Choosing N-representability conditions beyond P, Q and G: 10 electrons in 8 orbitals of the cation FC=C1[CH+]O1 with its F–C2 bond stretched to 3.35 Å

The cation C₃H₂FO⁺ (SMILES FC=C1[CH+]O1, with its heavy atoms numbered from the left), with its F–C2 bond stretched from 1.29 to 3.35 Å. It lies in the xy plane. Bond lengths in Å: C2–C3 1.33; C4–O 1.25. We keep 10 electrons in 8 atom-centred combinations of RHF/6-31G orbitals, and freeze the other 26. They are 1 = pz(C4), 2 = pz(O), 3 = pz(F), 4 = p(F), 5 = pz(C2), 6 = pz(C3), 7 = p(F→C2), 8 = sp(C2→F).

H = Σ h_pq E_pq + ½ Σ (pq|rs)(E_pq E_rs − δ_qr E_ps), where E_pq = a_p†a_q + b_p†b_q, and a and b annihilate up and down electrons. Our bounds are for this finite model, defined by these rounded integrals, with h_pq = h_qp, (pq|rs) = (qp|rs) = (rs|pq) and all others zero. All energies are in millihartree.
h11 = −2244, h22 = −2799, h33 = −4797, h44 = −4797, h55 = −2595, h66 = −2664, h77 = −4624, h88 = −2759, h12 = −142, h15 = 20, h16 = −129, h26 = −71, h35 = 5, h47 = 1, h56 = −128, h78 = 47
(11|11) = 657, (11|22) = 358, (11|33) = 96, (11|44) = 96, (11|55) = 186, (11|66) = 329, (11|77) = 108, (11|88) = 185, (22|22) = 833, (22|33) = 113, (22|44) = 113, (22|55) = 189, (22|66) = 309, (22|77) = 124, (22|88) = 197, (33|33) = 929, (33|44) = 836, (33|55) = 155, (33|66) = 124, (33|77) = 779, (33|88) = 175, (44|44) = 929, (44|55) = 155, (44|66) = 124, (44|77) = 779, (44|88) = 175, (55|55) = 632, (55|66) = 338, (55|77) = 171, (55|88) = 545, (66|66) = 657, (66|77) = 147, (66|88) = 318, (77|77) = 807, (77|88) = 191, (88|88) = 611
(12|12) = 4, (16|16) = 3, (26|26) = 1, (28|28) = 1, (34|34) = 46, (37|37) = 43, (47|47) = 43, (56|56) = 5, (58|58) = 40, (67|67) = 1, (68|68) = 2, (78|78) = 2
(11|12) = −2, (11|15) = 3, (11|16) = −4, (11|26) = 2, (11|56) = −6, (11|78) = 1, (22|12) = −10, (22|15) = −1, (22|16) = 2, (22|25) = 5, (22|26) = −2, (22|47) = −1, (22|56) = −4, (22|78) = −1, (33|26) = 1, (33|35) = −2, (33|36) = 1, (33|56) = −1, (33|78) = −18, (44|26) = 1, (44|35) = −2, (44|56) = −1, (44|78) = −18, (55|15) = 3, (55|16) = −4, (55|25) = 3, (55|26) = −1, (55|56) = −8, (55|78) = −10, (66|12) = 2, (66|15) = −1, (66|16) = −3, (66|26) = 1, (66|56) = −10, (66|78) = 1, (77|16) = −1, (77|26) = 1, (77|35) = −1, (77|56) = −1, (77|78) = −18, (88|15) = 3, (88|16) = −4, (88|25) = 3, (88|56) = −8, (88|78) = −12
(12|26) = 1, (37|38) = −1, (47|48) = −1, (56|78) = 1, (58|67) = 1, (58|68) = −2

How cheaply can we bound the energy E of the lowest singlet to within 0.7? The variational 2-RDM (two-electron reduced density matrix) lower bound, or bootstrap, is a semidefinite program. Its unknowns are the one- and two-body moments (expectation values), and it minimizes ⟨H⟩ under conditions that the true state meets. The moments that it finds, the minimizer, need not be those of any state. They can be taken real, and averaged over spin rotations and the changes of orbitals' signs that leave H unchanged. We start with the sum rules ⟨N⟩ = 10, ⟨E_pq N⟩ = 10⟨E_pq⟩ and ⟨S²⟩ = 0, and with ⟨O†O⟩ ≥ 0 for every O that removes two electrons (the P condition), adds two (Q) or moves one (G). At each step we try further conditions, going on to larger ones, up to a limit, if none gains much. We shortlist them by their results, and from that list keep the cheapest that meets the target, or else the cheapest that gains at least three quarters as much as the best.

For orbital 1, say, α1 = a1†a1, β1 = b1†b1, α1′ = 1 − α1, n1 = E11, m1 = 2 − n1, q1 = n1 − 1, S1 is its spin, and s1 projects on single occupation. A configuration lists the number of electrons in each orbital. The upper bound comes from a trial state, here the lowest singlet eigenvector, at −22918.07. Its main configurations, with their weights rounded down, are 11221111 30.5%, 02221111 26.9%, 02220211 10.9%, 11220211 9.7%, 01221211 3.2%, 11222011 3.2%. Numbers are computed in floating point unless they are called proved. Proved bounds are rounded outwards. Unproved energies and gains can be off by 1 in their last digit, as we round them so that they add up. Working uses the printed numbers, an expectation value given without working uses the unrounded moments, and a 0 may be a small number rounded.

Step 1. P, Q and G give −22925.36, which leaves a gap of 7.29. We show a few of the moments, rounded, in units of 10⁻⁴. We mostly pick ones that differ a lot from the trial state's, or that a test below depends on.
moment | meaning | trial state | minimizer
q2q6 | excess electrons in pz(O) times excess electrons in pz(C3) | 530 | 479
S1·S6 | spin correlation of pz(C4) and pz(C3) | −891 | −1119
S2·S7 | spin correlation of pz(O) and p(F→C2) | 269 | 484
S2·S8 | spin correlation of pz(O) and sp(C2→F) | −320 | −549
S5·S8 | spin correlation of pz(C2) and sp(C2→F) | 746 | 1008
S7·S8 | spin correlation of p(F→C2) and sp(C2→F) | −7119 | −7190
E61 | an electron from pz(C4) to pz(C3) | 3815 | 4002
Against the trial state, the minimizer changes the terms of H that move no electrons by −10.6. Among the others, it saves most on moving an electron from pz(C4) to pz(C3) (−5.2), then an electron from p(F→C2) to sp(C2→F) (−1.6).

To find the numbered tests, we scan thousands of simple inequalities at the minimizer, and pick a few that it breaks, favouring short ones with a large estimated gain.

(1) An odd number of electrons in pz(C4), pz(O) and pz(C3) leaves a net spin. With Y = q1 + q2 + q6 and T = S1 + S2 + S6, Y + 2Tz is odd, so its square is at least 1, and averaging over rotations gives 3Y² + 4T² ≥ 3.
⟨Y²⟩ = ⟨3 − s1 − s2 − s6 + 2 q1q2 + 2 q1q6 + 2 q2q6⟩ = 30000 − 5189 − 5235 − 6662 + 2(−4171) + 2(−1269) + 2(479) = 2992
⟨T²⟩ = ⟨¾ s1 + ¾ s2 + ¾ s6 + 2 S1·S2 + 2 S1·S6 + 2 S2·S6⟩ = ¾(5189) + ¾(5235) + ¾(6662) + 2(−3161) + 2(−1119) + 2(474) = 5202.5
⟨3Y² + 4T² − 3⟩ = 3(2992) + 4(5202.5) − 30000 = −214, which is impossible. The trial state gives 45. Mixing in 214/259 ≈ 83% of the trial state would repair it, so alone it can close at most that much of the gap.

Erdahl's T2 condition is ⟨O†O + OO†⟩ ≥ 0 for any sum O of products of a creator followed by two annihilators. The three-body terms cancel.
(2) This tests the amplitude for moving two electrons from pz(C2) and p(F→C2) to pz(C3) and sp(C2→F) with the T2 operators u = E58a7, v = E67a7 and w = E57a8, writing (u,v) for ⟨u†v + vu†⟩.
(u,u) = ⟨½ − ½ q5q7 − ½ q5q8 + ½ q7q8 − 2 S5·S8⟩ = 5000 − ½(85) − ½(−112) + ½(−323) − 2(1008) = 2836
(v,v) = ⟨½ − ½ s7 − ½ q6q7⟩ = 5000 − ½(9660) − ½(−36) = 188
(w,w) = ⟨½ − ½ q5q7 − ½ q5q8 + ½ q7q8 − 2 S5·S7⟩ = 5000 − ½(85) − ½(−112) + ½(−323) − 2(−1071) = 6994
(u,v) = ⟨½ E85E67⟩ = ½(−1614) = −807
(u,w) = ⟨−¼ + ¼ q5q7 + ¼ q5q8 − ¼ q7q8 + S5·S7 + S5·S8 − S7·S8⟩ = −2500 + ¼(85) + ¼(−112) − ¼(−323) + (−1071) + 1008 − (−7190) = 4701
(v,w) = ⟨−½ E65E87 − ½ E85E67⟩ = −½(3597) − ½(−1614) = −991.5
For O = 2u + 2v − w, (O,O) = 4(2836) + 4(188) + 6994 + 8(−807) − 4(4701) − 4(−991.5) = −2204, which is impossible. The trial state gives 475. So alone it can close at most 2204/2679 ≈ 82% of the gap.

(3) This tests the spins and occupations of pz(C2), p(F→C2) and sp(C2→F) with the T2 operators u = b7†a7a8 and v = b5†a5a8.
(u,u) = ⟨α7β7′α8 + α7′β7α8′⟩ = ⟨½ s7 + ⅔ S7·S8⟩ = ½(9660) + ⅔(−7190) ≈ 37
(v,v) = ⟨α5β5′α8 + α5′β5α8′⟩ = ⟨½ s5 + ⅔ S5·S8⟩ = ½(6967) + ⅔(1008) = 4155.5
(u,v) = ⟨−a5†b7†b5a7⟩ = ⟨⅔ S5·S7⟩ = ⅔(−1071) = −714
For O = 7u + v, (O,O) = 49(37) + 4155.5 + 14(−714) = −4027.5, which is impossible. The trial state gives 430.

T1 is like T2, but for products of three annihilators. T2′ extends T2 by letting each of its two squares add its own single annihilators, on any of the same orbitals, to O. Braces limit O to some orbitals. Three sets in braces give the orbitals for each of O's three factors. Doublet or quartet limits O to that spin. We can ask that a few orbitals have a positive reduced density matrix, with only the electron numbers and spins that the other orbitals can complete. Its higher moments are new unknowns, shared with any other condition on those orbitals.
A condition's cost is its number of Lagrange multipliers: one for an equation or inequality, and r(r + 1)/2 for each spin block with r rows, which makes 6304 for P, Q and G. Its least eigenvalue is that of its matrix at the current minimizer, in the moments' units, with a row for each distinct product of operators. Its gain is the rise in the bound when we add it and solve again. A density matrix has a row for each allowed state. Higher moments are chosen to make the least eigenvalue as large as possible, even where kept conditions share them.
To search for good orbitals for a type of condition, we estimate the gains of many choices, solve with up to three of the most promising, and list the best. Other candidates may just take the orbitals of a numbered test. In all we solve with 14 conditions, and list 9.
condition | cost | least eigenvalue | gain
(1) alone | 1 | – | 0.03
(2) alone | 1 | – | 0.48
(3) with any coefficients | 3 | −83 | 0.35
T2′ on {1,2} | 81 | 67 | 0.00
density matrix of {1,2,6} | 105 | −4.2 | 1.57
T2 on {5,6,7}†{5,7}{7,8} | 276 | −135 | 0.62
quartet T2 on {5,6,7,8} | 300 | −199 | 0.99
T1 on {1,2,5,6,8} | 875 | −178 | 3.63
density matrix of {5,6,7,8} | 902 | −6.7 | 2.95
We keep T1 on {1,2,5,6,8}, and the gap falls to 3.66.

Step 2.
moment | meaning | trial state | minimizer
q7 | excess electrons in p(F→C2) | 120 | 194
S5·S8 | spin correlation of pz(C2) and sp(C2→F) | 746 | 854
S6·S7 | spin correlation of pz(C3) and p(F→C2) | 569 | 684
E87 | an electron from p(F→C2) to sp(C2→F) | 3339 | 3439
E87m7 | an electron from p(F→C2) to sp(C2→F), times holes in p(F→C2) | 1355 | 1306

(4) This tests the amplitude for moving an electron from p(F→C2) to sp(C2→F) with the T2 operators u = b8†a7a8, v = b7†a7a8 and w = b5†a5a7.
(u,u) = ⟨α7α8β8′ + α7′α8′β8⟩ = ⟨½ s8 + ⅔ S7·S8⟩ = ½(9661) + ⅔(−7092) = 102.5
(v,v) = ⟨α7β7′α8 + α7′β7α8′⟩ = ⟨½ s7 + ⅔ S7·S8⟩ = ½(9625) + ⅔(−7092) = 84.5
(w,w) = ⟨α5β5′α7 + α5′β5α7′⟩ = ⟨½ s5 + ⅔ S5·S7⟩ = ½(6880) + ⅔(−976) ≈ 2789
(u,v) = ⟨b8†b7 − b8†b7α7 − b8†b7α8⟩ = ⟨−½ E87n8 + ½ E87m7⟩ = −½(1384) + ½(1306) = −39
(u,w) = ⟨a5†b8†b5a8⟩ = ⟨−⅔ S5·S8⟩ = −⅔(854) ≈ −569
(v,w) = ⟨a8†b5†b7a5⟩ = ⟨⅙ E87 + ⅙ E87q5 + ⅓ E57E85⟩ = ⅙(3439) + ⅙(−76) + ⅓(−1829) ≈ −49
For O = 5u + 2v + w, (O,O) = 25(102.5) + 4(84.5) + 2789 + 20(−39) + 10(−569) + 4(−49) = −976.5, which is impossible. The trial state gives 641.

(5) X = q7 + q8, the electrons in p(F→C2) and sp(C2→F) less 2, takes integer values, so X² ≥ X.
⟨X⟩ = ⟨q7 + q8⟩ = 194 + (−130) = 64
⟨X²⟩ = ⟨2 − s7 − s8 + 2 q7q8⟩ = 20000 − 9625 − 9661 + 2(−342) = 30
⟨½X(X − 1)⟩ = ½(30) − ½(64) = −17, which is impossible. The trial state gives 1.1.

We solve with 13 conditions, and list 8.
condition | cost | least eigenvalue | gain
(4) with any coefficients | 6 | −33 | 0.04
(5) for every choice of orbitals | 28 | – | 0.03
T1 on {5,6,7,8} | 220 | −51 | 0.24
quartet T2 on {1,5,7,8}†{5,7,8}{6,7,8} | 300 | −68 | 0.23
T2 on {7,8}†{1,2,6}{1,2,5,6} | 543 | −187 | 0.60
density matrix of {5,6,7,8} | 902 | −2.7 | 1.59
density matrix of {1,5,6,8} | 902 | −0.88 | 1.18
doublet T1 on {7,8}{1,5,6,7}{2,5,6,7,8} | 1035 | −152 | 0.99
We keep the density matrix of {5,6,7,8}, and the gap falls to 2.07.

Step 3.
moment | meaning | trial state | minimizer
m4 | holes in p(F) | 4 | 101
q7 | excess electrons in p(F→C2) | 120 | 270
S4·S8 | spin correlation of p(F) and sp(C2→F) | −2 | −65
E61 | an electron from pz(C4) to pz(C3) | 3815 | 3871
E87 | an electron from p(F→C2) to sp(C2→F) | 3339 | 3371

We solve with 9 conditions, and list 5.
condition | cost | least eigenvalue | gain
T1 on {1,3,5,6} | 220 | −4.8 | 0.00
T1 on {7,8}{1,2,5,6}{1,2,5,6} | 606 | −160 | 0.44
T2′ on {1,2,6} | 606 | −6.7 | 0.09
quartet T2 on {2,5,6,7}†{1,5,6,7}{2,5,6,7} | 820 | −16 | 0.25
density matrix of {1,5,6,8} | 902 | −0.67 | 1.12
We keep the density matrix of {1,5,6,8}, and the gap falls to 0.95.

Step 4.
moment | meaning | trial state | minimizer
S2·S7 | spin correlation of pz(O) and p(F→C2) | 269 | 339
S2·S8 | spin correlation of pz(O) and sp(C2→F) | −320 | −397
E61 | an electron from pz(C4) to pz(C3) | 3815 | 3841
E87q1 | an electron from p(F→C2) to sp(C2→F), times excess electrons in pz(C4) | −1424 | −1861
E81E27 | electrons from pz(C4) to sp(C2→F) and from p(F→C2) to pz(O) | −1253 | −1472
Against the trial state, the minimizer changes the terms of H that move no electrons by −0.36. Among the others, it saves most on moving an electron from pz(C4) to pz(C3) (−0.73), then an electron from p(F→C2) to sp(C2→F) (−0.72), then an electron from pz(O) to pz(C3) (−0.40).

(6) This tests the amplitude for moving two electrons from pz(C4) and p(F→C2) to pz(O) and sp(C2→F) with the T2 operators u = E18a8, v = E68a8, w = E27a8 and x = E18a7.
(u,u) = ⟨½ − ½ s8 − ½ q1q8⟩ = 138
(v,v) = ⟨½ − ½ s8 − ½ q6q8⟩ = 160
(w,w) = ⟨½ − ½ q2q7 − ½ q2q8 + ½ q7q8 − 2 S2·S7⟩ = 4148
(x,x) = ⟨½ − ½ q1q7 − ½ q1q8 + ½ q7q8 − 2 S1·S8⟩ = 4549
(u,v) = ⟨−½ E61q8⟩ = 23
(u,w) = ⟨½ E81E27⟩ = −736
(u,x) = ⟨−½ E87 + ½ E87n8 − ½ E87q1 − ½ E17E81⟩ = 318
(v,w) = ⟨½ E86E27⟩ = 24
(v,x) = ⟨−½ E16E87 − ½ E86E17⟩ = −349
(w,x) = ⟨−½ E21 − ½ E71E27 − ½ E81E28⟩ = 38
For O = 12u − 4v + 2w − x, (O,O) = 144(138) + 16(160) + 4(4148) + 4549 − 96(23) + 48(−736) − 24(318) − 16(24) + 8(−349) − 4(38) = −4923, which is impossible. The trial state gives 4106. So alone it can close at most 4923/9029 ≈ 55% of the gap.

We solve with 13 conditions, and list 8.
condition | cost | least eigenvalue | gain
(6) alone | 1 | – | 0.02
(6) with any coefficients | 10 | −32 | 0.02
T1 on {1,2,7,8} | 220 | −31 | 0.00
T1 on {2,5}{7,8}{1,5,6} | 308 | −76 | 0.03
T2′ on {1,2,6} | 606 | −8.8 | 0.11
T1 on {7,8}{1,2,5,6}{1,2,5,6} | 606 | −122 | 0.05
density matrix of {1,2,6,8} | 902 | −0.33 | 0.37
doublet T1 on {7,8}{1,2,5,6}{1,2,6,7,8} | 1081 | −105 | 0.11
We keep the density matrix of {1,2,6,8}, and the gap falls to 0.58.

These four additions cost 3581, and meet the target. Leaving out each addition in turn would lose 0.04, 1.44, 1.13 and 0.37. So T1 on {1,2,5,6,8}, the costliest that the target can spare, could now be dropped, which would save 875 and leave a gap of 0.62. For comparison, P, Q and G would leave 2.37 with all of T1 at a cost of 15792, or 0.23 with all of T2′ at a cost of 164856.

For the conditions that we kept, the Lagrange multipliers write H as a constant plus terms with nonnegative expectation values (a sum-of-squares certificate, too long to print). Rounding them and the trial state, checking in exact arithmetic and rounding the result outwards proves −22918.65 ≤ E ≤ −22918.07.
Evaluating the certificate in the trial state shows where the remaining gap is, rounded so as to add up: 0.01 in P, 0.06 in Q, 0.37 in G, 0.01 in T1 on {1,2,5,6,8}, 0.06 in the density matrix of {5,6,7,8}, 0.06 in the density matrix of {1,5,6,8} and 0.01 in the density matrix of {1,2,6,8}.